A two-dimensional donor with Rashba and Dresselhaus couplings, in a Zeeman field

In effective atomic units, H = ½p² + 2.5σ_xp_y − ½σ_yp_x − 0.25σ_z − 1/r, with Pauli matrices σ. The Rashba and Dresselhaus constants are 1.5 and 1, with x along [110]. Enclose E, the second level with J_z = L_z + σ_z/2 ≡ 1/2 mod 2, in the 2D continuum.

Bounds, including intermediate ones, are rounded outwards (lower ones down, upper ones up). Gaps and percentages come from the printed numbers.

Without the attraction, H₀ has the lowest band ½p² − √((2.5p_y)² + (½p_x)² + 0.25²). At its minimum the spin makes an angle with the field whose cosine is 0.04, and the energy is E₀ = −2.5²/2 − 0.25²/12.5 = −3.13.

Giving 0.105p² to the attraction puts its second level in this sector, n = 3/2, at −(2/9)/0.21. Then the band of H₀ − 0.105p² starts at −2.5²/1.58 − 0.79·0.25²/12.5 ≥ −3.9597. Together, E ≥ −5.0180.

To prove E ≥ ε, show that H − ε has at most one negative eigenvalue. For a share t of the kinetic energy, write H − ε = [t(p² + λ²)/2 − 1/r] + W. The bracket is diagonal in the Sturmians, which are Coulomb functions with the common exponent λ and ⟨1/r⟩ = 1. Its entries are tλn − 1, with n = radial nodes + |m| + ½, so only the first few are negative. If W ≥ 0, then W ≥ WP(PWP)⁻¹PW for any projector P (Aronszajn), and with P on a few Sturmians that leaves a finite matrix.

Now P takes all Sturmians with n ≤ N. The upper bound is Rayleigh–Ritz's in the same shells, with its own λ, and both are checked in interval arithmetic.
N | functions | λ | t | lower | upper | gap/binding | seconds, given λ
3/2 | 4 | 2.9 | 0.16 | −4.4 | −0.4 | 17 | 0.009
5/2 | 9 | 2.9 | 0.12 | −4.07 | −1.5 | 11 | 0.01
9/2 | 25 | 2.9 | 0.079 | −3.76 | −2.68 | 4.6 | 0.01
13/2 | 49 | 2.5 | 0.07 | −3.60 | −3.08 | 2.2 | 0.01
19/2 | 100 | 2.5 | 0.052 | −3.49 | −3.272 | 0.92 | 0.02
27/2 | 196 | 2.5 | 0.042 | −3.399 | −3.343 | 0.24 | 0.04
39/2 | 400 | 2.5 | 0.037 | −3.3709 | −3.3642 | 0.028 | 0.2
49/2 | 625 | 2.5 | 0.037 | −3.36737 | −3.36658 | 0.0033 | 0.5
The binding energy obeys 0.23658 ≤ E₀ − E ≤ 0.23737, and relative gaps use its lower end. The earlier lower bound falls short of the best upper one by 698% (shared kinetic energy).

Keeping only the lowest angular momenta, at N = 27/2 and the same λ, with t searched afresh:
max abs(m) | its weight in ψ at N = 49/2 (uncertified) | lower | upper
0 | 0.0431 | −5.2 | −0.4
1 | 0.0709 | −4.4 | −2.0
2 | 0.0923 | −4.08 | −2.76
3 | 0.1131 | −3.86 | −3.05
4 | 0.1281 | −3.77 | −3.18

The best Ritz function's moments (uncertified) are ⟨1/r⟩ ≈ 0.489, ⟨r⟩ ≈ 3.00, ⟨σ_xp_y⟩ ≈ −2.48, ⟨σ_yp_x⟩ ≈ 0.0411 and ⟨σ_z⟩ ≈ 0.0507.

Other levels, bounded the same way:
sector | level | lower | upper | level − E ≥ | ≤
J_z ≡ −1/2 mod 2 | 1 | −5.10364 | −5.10359 | −1.73706 | −1.73622
J_z ≡ 1/2 mod 2 | 1 | −5.22699 | −5.22695 | −1.86041 | −1.85958

Varying the Zeeman field:
Zeeman field | E₀ | binding at least | at most
0 | −3.125 | 0.2323 | 0.2389
0.125 | −3.12625 | 0.2331 | 0.2397
0.25 | −3.13 | 0.23658 | 0.23737
0.5 | −3.145 | 0.2377 | 0.2437
1 | −3.205 | 0.2490 | 0.2534